The curvature of the energy in N for hard-core bosons on a cube

The bonds ⟨ij⟩ are 1–2, 1–4, 1–5, 2–3, 2–6, 3–4, 3–7, 4–8, 5–6, 5–8, 6–7, 7–8. N bosons, at most one to a site, have H = Σ [V nᵢnⱼ − t(bᵢ†bⱼ + bⱼ†bᵢ)]. With E(N) the lowest eigenvalue, is G = E(N + 1) + E(N − 1) − 2E(N) positive?
  (a) N = 3; t = 1; V = −4
  (b) N = 3; t = 1; V = 8

Bounds are rounded outwards (lower ones down, upper ones up). Percentages come from the rounded numbers as printed.

(a) Take N = 2. No off-diagonal element is positive, so by Perron–Frobenius some ground state is nonnegative and has every symmetry. Up to the site permutations (1 2 3 7 8 5)(4 6), (1 3)(5 7) and (1 6)(4 7), the amplitudes (with their weights) are ψ₁ on 11000000 (12), ψ₂ on 10100000 (12), ψ₃ on 10000010 (4). The weight w counts the configurations that share an amplitude. H is symmetric for the squared norm Σ wψ², and ⟨H⟩ = Σ wψ(Hψ)/Σ wψ². On the amplitudes, H acts as
  (Hψ)₁ = −4ψ₁ − 4ψ₂
  (Hψ)₂ = −4ψ₁ − 2ψ₃
  (Hψ)₃ = −6ψ₂
For any positive ψ, the lowest level is a weighted average of the entry-by-entry ratios Hψ/ψ, as the overlap of ψ with that nonnegative ground state shows. So the least ratio is a lower bound (Barta), while ⟨H⟩ is an upper bound. ψ = (37, 28, 24) gives Hψ = (−260, −196, −168), with ratios of about −7.03, −7, −7. The least gives E(2) ≥ −260/37 ≥ −7.0271, and ⟨H⟩ = (−115440 − 65856 − 16128)/(16428 + 9408 + 2304) ≤ −7.0157.

Take N = 3. The amplitudes (with their weights) are ψ₁ on 11100000 (24), ψ₂ on 11000010 (24), ψ₃ on 10100100 (8). Now
  (Hψ)₁ = −10ψ₁ − 2ψ₂ − ψ₃
  (Hψ)₂ = −2ψ₁ − 7ψ₂ − 2ψ₃
  (Hψ)₃ = −3ψ₁ − 6ψ₂
ψ = (29, 19, 17) gives Hψ = (−345, −225, −201), with ratios of about −11.90, −11.84, −11.82. The least gives E(3) ≥ −345/29 ≥ −11.8966, and ⟨H⟩ = (−240120 − 102600 − 27336)/(20184 + 8664 + 2312) ≤ −11.8759.

Take N = 4. The amplitudes (with their weights) are ψ₁ on 11110000 (6), ψ₂ on 11101000 (24), ψ₃ on 11100100 (8), ψ₄ on 11100001 (24), ψ₅ on 11000011 (6), ψ₆ on 10100101 (2). Now
  (Hψ)₁ = −16ψ₁ − 4ψ₄
  (Hψ)₂ = −12ψ₂ − 2ψ₃ − 4ψ₄
  (Hψ)₃ = −6ψ₂ − 12ψ₃
  (Hψ)₄ = −ψ₁ − 4ψ₂ − 8ψ₄ − 2ψ₅ − ψ₆
  (Hψ)₅ = −8ψ₄ − 8ψ₅
  (Hψ)₆ = −12ψ₄
ψ = (30, 14, 15, 12, 10, 9) gives Hψ = (−528, −246, −264, −211, −176, −144), with ratios of about −17.6, −17.57, −17.6, −17.58, −17.6, −16. The least gives E(4) ≥ −88/5 = −17.6, and ⟨H⟩ = (−95040 − 82656 − 31680 − 60768 − 10560 − 2592)/(5400 + 4704 + 1800 + 3456 + 600 + 162) ≤ −17.5720.

Hence G ≥ −17.6 − 7.0271 − 2·(−11.8759) = −0.8753 and G ≤ −17.572 − 7.0157 − 2·(−11.8966) = −0.7945, a range of 9.7% of the uncertified numerical value −0.837. So G < 0, and N = 3 minimizes E − μN at no chemical potential μ.

(b) Take N = 2. Up to the site permutations (1 2 3 7 8 5)(4 6), (1 3)(5 7) and (1 6)(4 7), the amplitudes (with their weights) are ψ₁ on 11000000 (12), ψ₂ on 10100000 (12), ψ₃ on 10000010 (4). Now
  (Hψ)₁ = 8ψ₁ − 4ψ₂
  (Hψ)₂ = −4ψ₁ − 2ψ₃
  (Hψ)₃ = −6ψ₂
ψ = (7, 21, 30) gives Hψ = (−28, −88, −126), with ratios of about −4, −4.19, −4.2. The least gives E(2) ≥ −21/5 = −4.2, and ⟨H⟩ = (−2352 − 22176 − 15120)/(588 + 5292 + 3600) = −1652/395 ≤ −4.1822.

Take N = 3. The amplitudes (with their weights) are ψ₁ on 11100000 (24), ψ₂ on 11000010 (24), ψ₃ on 10100100 (8). Now
  (Hψ)₁ = 14ψ₁ − 2ψ₂ − ψ₃
  (Hψ)₂ = −2ψ₁ + 5ψ₂ − 2ψ₃
  (Hψ)₃ = −3ψ₁ − 6ψ₂
ψ = (4, 12, 39) gives Hψ = (−7, −26, −84), with ratios of about −1.75, −2.17, −2.15. The least gives E(3) ≥ −13/6 ≥ −2.1667, and ⟨H⟩ = (−672 − 7488 − 26208)/(384 + 3456 + 12168) = −1432/667 ≤ −2.1469.

Take N = 4. The amplitudes (with their weights) are ψ₁ on 11110000 (6), ψ₂ on 11101000 (24), ψ₃ on 11100100 (8), ψ₄ on 11100001 (24), ψ₅ on 11000011 (6), ψ₆ on 10100101 (2). Now
  (Hψ)₁ = 32ψ₁ − 4ψ₄
  (Hψ)₂ = 24ψ₂ − 2ψ₃ − 4ψ₄
  (Hψ)₃ = −6ψ₂ + 24ψ₃
  (Hψ)₄ = −ψ₁ − 4ψ₂ + 16ψ₄ − 2ψ₅ − ψ₆
  (Hψ)₅ = −8ψ₄ + 16ψ₅
  (Hψ)₆ = −12ψ₄
ψ = (1, 1, 1, 3, 2, 40) gives Hψ = (20, 10, 18, −1, 8, −36), with ratios of about 20, 10, 18, −0.33, 4, −0.9. The least gives E(4) ≥ −9/10 = −0.9, and ⟨H⟩ = (120 + 240 + 144 − 72 + 96 − 2880)/(6 + 24 + 8 + 216 + 24 + 3200) = −1176/1739 ≤ −0.6762.

Hence G ≥ −0.9 − 4.2 − 2·(−2.1469) = −0.8062 and G ≤ −0.6762 − 4.1822 − 2·(−2.1667) = −0.525, a range of 41% of the numerical value −0.685. So G < 0, and N = 3 minimizes E − μN at no chemical potential μ.